Weighted clusters for the spin-1/2 XXZ model on the honeycomb lattice, Δ = −0.25

Spins 1/2 sit on the infinite honeycomb lattice. Its 2D cell has two sites (A1, A2), and A2(−1,0) is A2 shifted by (−1,0) cells. Each cell's three bonds are equivalent, with J = 1: A1–A2, A1–A2(−1,0), A1–A2(0,−1).
H = Σ J (SˣᵢSˣⱼ + SʸᵢSʸⱼ + Δ SᶻᵢSᶻⱼ) counts each bond once, with Δ = −0.25 and ħ = 1. Bound the ground-state energy per site, e.

Bounds are rounded outwards (lower ones down, upper ones up). Unless stated otherwise, gaps and percentages come from the printed numbers.

Let t be the mean of ⟨SˣSˣ + SʸSʸ⟩ over the bonds and z that of ⟨SᶻSᶻ⟩ over the bonds. Then e = 1.5 t − 0.375 z. One bond splits by its total Sᶻ, with levels −0.4375, 0.5625, −0.0625. Term by term, e ≥ −(3/2) × 0.4375 > −0.6563.

Any state bounds e from above. These repeat a unit along the given cell vectors, perhaps with commuting or disjoint gates on top, so that interval arithmetic can evaluate them on the infinite lattice.
optimized unit | repeated by | e ≤
two unentangled spins | (1,0) (0,1) | −0.375 + 10⁻⁶
two spins with 3 commuting gates exp(−iθSᶻSᶻ), one a bond, in local axes | (1,0) (0,1) | −0.4000
one 16-site cluster | (3,−2) (1,2) | −0.3982
one 16-site cluster joined by four 4-site gates | (3,−2) (1,2) | −0.4041

For Anderson's cluster bound, spread one cell's total couplings, 3 for t and −0.75 for z, over the matching terms in a cluster, to make an operator W. Averaged over its symmetry copies, ⟨W⟩ = 2e in the ground state, so e ≥ λ/2 for its lowest eigenvalue λ. The weights can be tuned, and other terms added with weights that cancel over equivalent places, since neither changes that average. These are six of 31 clusters tried with tuned weights, each the best trade-off of bound and simplicity in its size range, except IV, picked as a weaker contrast:
I, A1 with two of its three neighbours and two further sites: A1, A2(−1,0), A2(0,−1), A1(1,−1), A1(−1,1)
II, A1 with two of its three neighbours and four further sites: A1, A2(−1,0), A2(0,−1), A1(1,−1), A1(−1,1), A1(−1,0), A1(0,−1)
III, A1 with its three neighbours and five further sites: A1, A2, A2(−1,0), A2(0,−1), A1(−1,0), A1(0,−1), A2(−1,−1), A1(1,−1), A1(−1,1)
IV, a hexagon with three of its six neighbours: A1, A2, A1(1,0), A2(1,−1), A1(1,−1), A2(0,−1), A1(0,1), A1(0,−1), A1(2,−1)
V, a hexagon with its six neighbours: A1, A2, A1(1,0), A2(1,−1), A1(1,−1), A2(0,−1), A1(0,1), A1(0,−1), A2(1,0), A2(−1,0), A1(2,−1), A2(1,−2)
VI, a bond with its four neighbours and eight further sites: A1, A2, A1(1,0), A1(0,1), A2(−1,0), A2(0,−1), A1(1,−1), A1(−1,1), A2(1,−1), A2(−1,1), A1(−1,0), A1(0,−1), A2(1,0), A2(0,1)

The table has certified lower bounds on e, with the number of free weights in brackets. The gap is from a row's best bound to the best trial state's energy, relative to that energy's magnitude, 0.4041.
cluster | sites | bonds | equal weights | tuned weights | added pair terms | added four-site terms | gap | seconds
I | 5 | 4 | −0.4697 | −0.4607 (2) | −0.4607 (4) | −0.4607 (6) | 14% | <0.1
II | 7 | 6 | −0.4423 | −0.4365 (4) | −0.4282 (12) | −0.4280 (39) | 5.9% | 0.3
III | 9 | 9 | −0.4358 | −0.4262 (8) | −0.4221 (30) | not run | 4.5% | 0.6
IV | 9 | 9 | −0.4333 | −0.4301 (2) | −0.4226 (6) | −0.4226 (21) | 4.6% | 0.6
V | 12 | 12 | −0.4332 | −0.4205 (2) | −0.4182 (6) | −0.4181 (40) | 3.5% | 3
VI | 14 | 15 | −0.4302 | −0.4184 (8) | −0.4159 (38) | not run | 2.9% | 8
On VI, tuned weights close 45% of the gap from −0.4302 and added pair terms 9.6%.

Number the sites of V from 1 to 12. Each row's terms share its weight evenly.
for | terms | equal weight | mean in a ground state of that W | tuned weight
t | 1–2, 1–6, 2–3, 3–4, 4–5, 5–6 | 1.5 | −0.250 | 2.6
t | 1–10, 2–7, 3–9, 4–11, 5–12, 6–8 | 1.5 | −0.367 | 0.4
z | 1–2, 1–6, 2–3, 3–4, 4–5, 5–6 | −0.375 | −0.037 | −1.25
z | 1–10, 2–7, 3–9, 4–11, 5–12, 6–8 | −0.375 | −0.118 | 0.5
Equal weights let t be −0.367 on 1–10 but −0.250 on the equivalent 1–2. Tuning gives these two terms the weights 0.067 and 0.43, and both means become −0.294 in a mixture of the tuned W's lowest states. For total Sᶻ = 0, 1, 2, 3, 4, W's lowest levels are −0.8408, −0.8348, −0.8151, −0.7711, −0.6599, and no other sector goes below the least of them. With these rounded weights, interval Cholesky factorization proves W ≥ −0.8409, so e ≥ −0.4205.

That optimum still tells apart operators that the lattice makes equivalent. Added terms equalize the sets (a), (b) and (c) in turn, each the best of up to four tried, using three of the four further free weights.
set | added terms | mean just before its turn | weight
(a) | SˣSˣ + SʸSʸ on 1–4, 2–5, 3–6 | −0.237 | 0.28
(a) | SˣSˣ + SʸSʸ on 7–9, 7–10, 8–10, 8–12, 9–11, 11–12 | −0.277 | −0.28
(b) | Sᶻ₁Sᶻ₄, Sᶻ₃Sᶻ₆, Sᶻ₂Sᶻ₅ | −0.013 | −0.15
(b) | Sᶻ₇Sᶻ₉, Sᶻ₇Sᶻ₁₀, Sᶻ₈Sᶻ₁₀, Sᶻ₈Sᶻ₁₂, Sᶻ₉Sᶻ₁₁, Sᶻ₁₁Sᶻ₁₂ | −0.004 | 0.15
(c) | SˣSˣ + SʸSʸ on 1–3, 1–5, 2–4, 2–6, 3–5, 4–6 | 0.246 | −0.13
(c) | SˣSˣ + SʸSʸ on 1–7, 1–8, 2–9, 2–10, 3–7, 3–11, 4–9, 4–12, 5–8, 5–11, 6–10, 6–12 | 0.251 | 0.13
The four earlier weights are now 1.65, 1.35, −0.07, −0.68. With this rounding, W ≥ −0.8363, so e ≥ −0.4182, a gain of 0.0023. With unrounded weights, the three steps bring 74%, 19% and 7% of the gain.

The best lower bound is the table's entry for VI with added pair terms, whose certificate isn't printed. So −0.4159 ≤ e ≤ −0.4041, which is 0.0291 to 0.0409 below the unentangled state's −0.375. Quantum Monte Carlo on 968 sites at temperature 1/40 gives an uncertified −0.4068 ± 0.0001, 77% of the way from the lower bound to the upper.
uncertified mean | optimum of cluster VI | best trial state | difference × coefficient in e
t | −0.2903 | −0.2809 | 0.0141
z | −0.0525 | −0.0461 | −0.0024
The last column adds up to 0.0117, which differs from cluster VI's gap of 0.0118 owing to rounding.

Retuning cluster V, without added terms, at other values of Δ gives these bounds, beside its uncertified means:
Δ | e ≥ | t | z
−0.85 | −0.3811 | −0.28 | −0.03
−0.65 | −0.3915 | −0.29 | −0.04
−0.45 | −0.4047 | −0.29 | −0.05
−0.05 | −0.4387 | −0.30 | −0.07
0.15 | −0.4595 | −0.30 | −0.07
0.55 | −0.5098 | −0.29 | −0.09
Used as a trial state at another Δ, the original ground state has energy e + (1.5 z)(Δ + 0.25), which can't be below that row's bound. Since e ≤ −0.4041, Δ = 0.55 gives z ≥ (−0.5098 + 0.4041)/1.2 ≥ −0.089 and Δ = −0.85 gives z ≤ (−0.3811 + 0.4041)/(−0.9) ≤ −0.025.